Sharing the field among bonds: the XYZ model in a field on a graph of five sites and six bonds

Each site has a spin ½ with Pauli matrices X, Y, Z, and a string is a product of these. Enclose the lowest eigenvalue E₀ of
  (a) H = −6X₁X₂ + 2Z₁Z₂ − 8X₁X₃ − 2Y₁Y₃ − 5X₂X₃ − 2Y₂Y₃ − Z₂Z₃ − 6X₂X₄ + 2Z₂Z₄ − 8X₃X₄ − 2Y₃Y₄ − 4X₃X₅ − Y₃Y₅ − 8Z₁ − 10Z₂ − 12Z₃ − 8Z₄ − 2Z₅
  (b) H = −7X₁X₂ + Y₁Y₂ + 2Z₁Z₂ − 8X₁X₃ + Z₁Z₃ − 10X₂X₃ − 2Y₂Y₃ − Z₂Z₃ − 10X₂X₄ − 2Y₂Y₄ − Z₂Z₄ − 8X₃X₄ + Z₃Z₄ − 17X₃X₅ − Y₃Y₅ + Z₃Z₅ − 6Z₁ − 9Z₂ − 15Z₃ − 6Z₄ − 6Z₅
  (c) H = −4X₁X₂ − Y₁Y₂ + Z₁Z₂ − 3X₁X₃ − 2Y₁Y₃ + Z₁Z₃ − 4X₂X₃ − 4X₂X₄ − Y₂Y₄ + Z₂Z₄ − 3X₃X₄ − 2Y₃Y₄ + Z₃Z₄ − 2X₃X₅ + Z₃Z₅ − 8Z₁ − 8Z₂ − 8Z₃ − 8Z₄ − 4Z₅
  (d) H = −16X₁X₂ + 2Z₁Z₂ − 10X₁X₃ − 2Y₁Y₃ − Z₁Z₃ − 7X₂X₃ + Y₂Y₃ + 2Z₂Z₃ − 16X₂X₄ + 2Z₂Z₄ − 10X₃X₄ − 2Y₃Y₄ − Z₃Z₄ − 7X₃X₅ + Y₃Y₅ + 2Z₃Z₅ − 9Z₁ − 15Z₂ − 12Z₃ − 9Z₄ − 3Z₅

Bounds are rounded outwards (lower ones down, upper ones up). Percentages come from the rounded numbers as printed.

(a) Giving each term its own lowest eigenvalue, E₀ ≥ −89. On one bond, ZZ = q = ±1 is conserved, so YY = −qXX and the second Z is q times the first. That leaves two anticommuting strings, so xXX + yYY + zZZ with fields −b and −b′ has the lowest level qz − √((x − qy)² + (b + qb′)²), listed below for q = 1 and then −1. Each site's field may be divided among its bonds so as to raise the total. Split H into the left sides of
  −6X₁X₂ + 2Z₁Z₂ − 4Z₁ − 4Z₂ ≥ min(2 − √(6² + 8²), −2 − √(6² + 0²)) = −8
  −8X₁X₃ − 2Y₁Y₃ − 4Z₁ − 4Z₃ ≥ min(−√(6² + 8²), −√(10² + 0²)) = −10
  −5X₂X₃ − 2Y₂Y₃ − Z₂Z₃ − 2Z₂ − 2Z₃ ≥ min(−1 − √(3² + 4²), 1 − √(7² + 0²)) = −6
  −6X₂X₄ + 2Z₂Z₄ − 4Z₂ − 4Z₄ ≥ −8
  −8X₃X₄ − 2Y₃Y₄ − 4Z₃ − 4Z₄ ≥ −10
  −4X₃X₅ − Y₃Y₅ − 2Z₃ − 2Z₅ ≥ min(−√(3² + 4²), −√(5² + 0²)) = −5
So E₀ ≥ −47.

Both values of q tie on every bond, as these fields are tuned to make a product state exact. With ⟨Z⟩ = 1/2 and ⟨X⟩ = √3/2 on every site, ⟨H⟩ = −37·(3/4) + 3·(1/4) − 40·(1/2) = −47. The bounds meet, so E₀ = −47.

(b) Term by term, E₀ ≥ −115. Split H into the left sides of
  −7X₁X₂ + Y₁Y₂ + 2Z₁Z₂ − 3Z₁ − 3Z₂ ≥ min(2 − √(8² + 6²), −2 − √(6² + 0²)) = −8
  −8X₁X₃ + Z₁Z₃ − 3Z₁ − 3Z₃ ≥ min(1 − √(8² + 6²), −1 − √(8² + 0²)) = −9
  −10X₂X₃ − 2Y₂Y₃ − Z₂Z₃ − 3Z₂ − 3Z₃ ≥ min(−1 − √(8² + 6²), 1 − √(12² + 0²)) = −11
  −10X₂X₄ − 2Y₂Y₄ − Z₂Z₄ − 3Z₂ − 3Z₄ ≥ −11
  −8X₃X₄ + Z₃Z₄ − 3Z₃ − 3Z₄ ≥ −9
  −17X₃X₅ − Y₃Y₅ + Z₃Z₅ − 6Z₃ − 6Z₅ ≥ min(1 − √(16² + 12²), −1 − √(18² + 0²)) = −19
So E₀ ≥ −67.

With ⟨Z⟩ = 1/3 and ⟨X⟩ = 2√2/3 on every site, ⟨H⟩ = −60·(8/9) + 3·(1/9) − 42·(1/3) = −67. The bounds meet, so E₀ = −67.

(c) Term by term, E₀ ≥ −67. Split H into the left sides of
  −4X₁X₂ − Y₁Y₂ + Z₁Z₂ − 4Z₁ − (5/2)Z₂ ≥ min(1 − √(3² + (13/2)²), −1 − √(5² + (3/2)²)) = −1 − √109/2
  −3X₁X₃ − 2Y₁Y₃ + Z₁Z₃ − 4Z₁ − 3Z₃ ≥ min(1 − √(1² + 7²), −1 − √(5² + 1²)) = −1 − √26
  −4X₂X₃ − (5/2)Z₂ − (3/2)Z₃ ≥ min(−√(4² + 4²), −√(4² + 1²)) = −4√2
  −4X₂X₄ − Y₂Y₄ + Z₂Z₄ − 3Z₂ − (7/2)Z₄ ≥ min(1 − √(3² + (13/2)²), −1 − √(5² + (1/2)²)) = 1 − √205/2
  −3X₃X₄ − 2Y₃Y₄ + Z₃Z₄ − (5/2)Z₃ − (9/2)Z₄ ≥ min(1 − √(1² + 7²), −1 − √(5² + 2²)) = −1 − √29
  −2X₃X₅ + Z₃Z₅ − Z₃ − 4Z₅ ≥ min(1 − √(2² + 5²), −1 − √(2² + 3²)) = −1 − √13
So E₀ ≥ −35.1257.

For an upper bound, take these blocks side by side (unnormalized, with Z = 1 on ↑):
  6|↑↑⟩ − 3|↑↓⟩ − 2|↓↑⟩ + |↓↓⟩ on sites 1 and 2, with ⟨X₁⟩ = −3/5, ⟨Y₁⟩ = ⟨Y₂⟩ = ⟨Y₁Y₂⟩ = 0, ⟨Z₁⟩ = 4/5, ⟨X₂⟩ = −4/5, ⟨Z₂⟩ = 3/5, ⟨X₁X₂⟩ = ⟨Z₁Z₂⟩ = 12/25
  5|↑↑⟩ − 2|↑↓⟩ − 3|↓↑⟩ + |↓↓⟩ on sites 3 and 4, with ⟨X₃⟩ = −34/39, ⟨Y₃⟩ = ⟨Y₄⟩ = 0, ⟨Z₃⟩ = 19/39, ⟨X₄⟩ = −2/3, ⟨Z₄⟩ = 29/39, ⟨X₃X₄⟩ = 22/39, ⟨Y₃Y₄⟩ = 2/39, ⟨Z₃Z₄⟩ = 1/3
  4|↑⟩ − |↓⟩ on site 5, with ⟨X₅⟩ = −8/17, ⟨Z₅⟩ = 15/17
A term's mean is the product of its parts' means in the blocks. This gives ⟨H⟩ = −4·(12/25) + 12/25 − 3·(−3/5)·(−34/39) + (4/5)·(19/39) − 4·(−4/5)·(−34/39) − 4·(−4/5)·(−2/3) + (3/5)·(29/39) − 3·(22/39) − 2·(2/39) + 1/3 − 2·(−34/39)·(−8/17) + (19/39)·(15/17) − 8·(4/5) − 8·(3/5) − 8·(19/39) − 8·(29/39) − 4·(15/17) ≤ −33.5241.

Hence −35.1257 ≤ E₀ ≤ −33.5241, a gap of 4.8% of the trial energy's depth below the spectrum's mean (at 0). Numerically (uncertified) E₀ ≈ −33.9064, so the lower bound has 76% of the slack.

(d) Term by term, E₀ ≥ −130. Split H into the left sides of
  −16X₁X₂ + 2Z₁Z₂ − 6Z₁ − 6Z₂ ≥ min(2 − √(16² + 12²), −2 − √(16² + 0²)) = −18
  −10X₁X₃ − 2Y₁Y₃ − Z₁Z₃ − 3Z₁ − 3Z₃ ≥ min(−1 − √(8² + 6²), 1 − √(12² + 0²)) = −11
  −7X₂X₃ + Y₂Y₃ + 2Z₂Z₃ − 3Z₂ − 3Z₃ ≥ min(2 − √(8² + 6²), −2 − √(6² + 0²)) = −8
  −16X₂X₄ + 2Z₂Z₄ − 6Z₂ − 6Z₄ ≥ −18
  −10X₃X₄ − 2Y₃Y₄ − Z₃Z₄ − 3Z₃ − 3Z₄ ≥ −11
  −7X₃X₅ + Y₃Y₅ + 2Z₃Z₅ − 3Z₃ − 3Z₅ ≥ −8
So E₀ ≥ −74.

With ⟨Z⟩ = 1/3 and ⟨X⟩ = 2√2/3 on every site, ⟨H⟩ = −66·(8/9) + 6·(1/9) − 48·(1/3) = −74. The bounds meet, so E₀ = −74.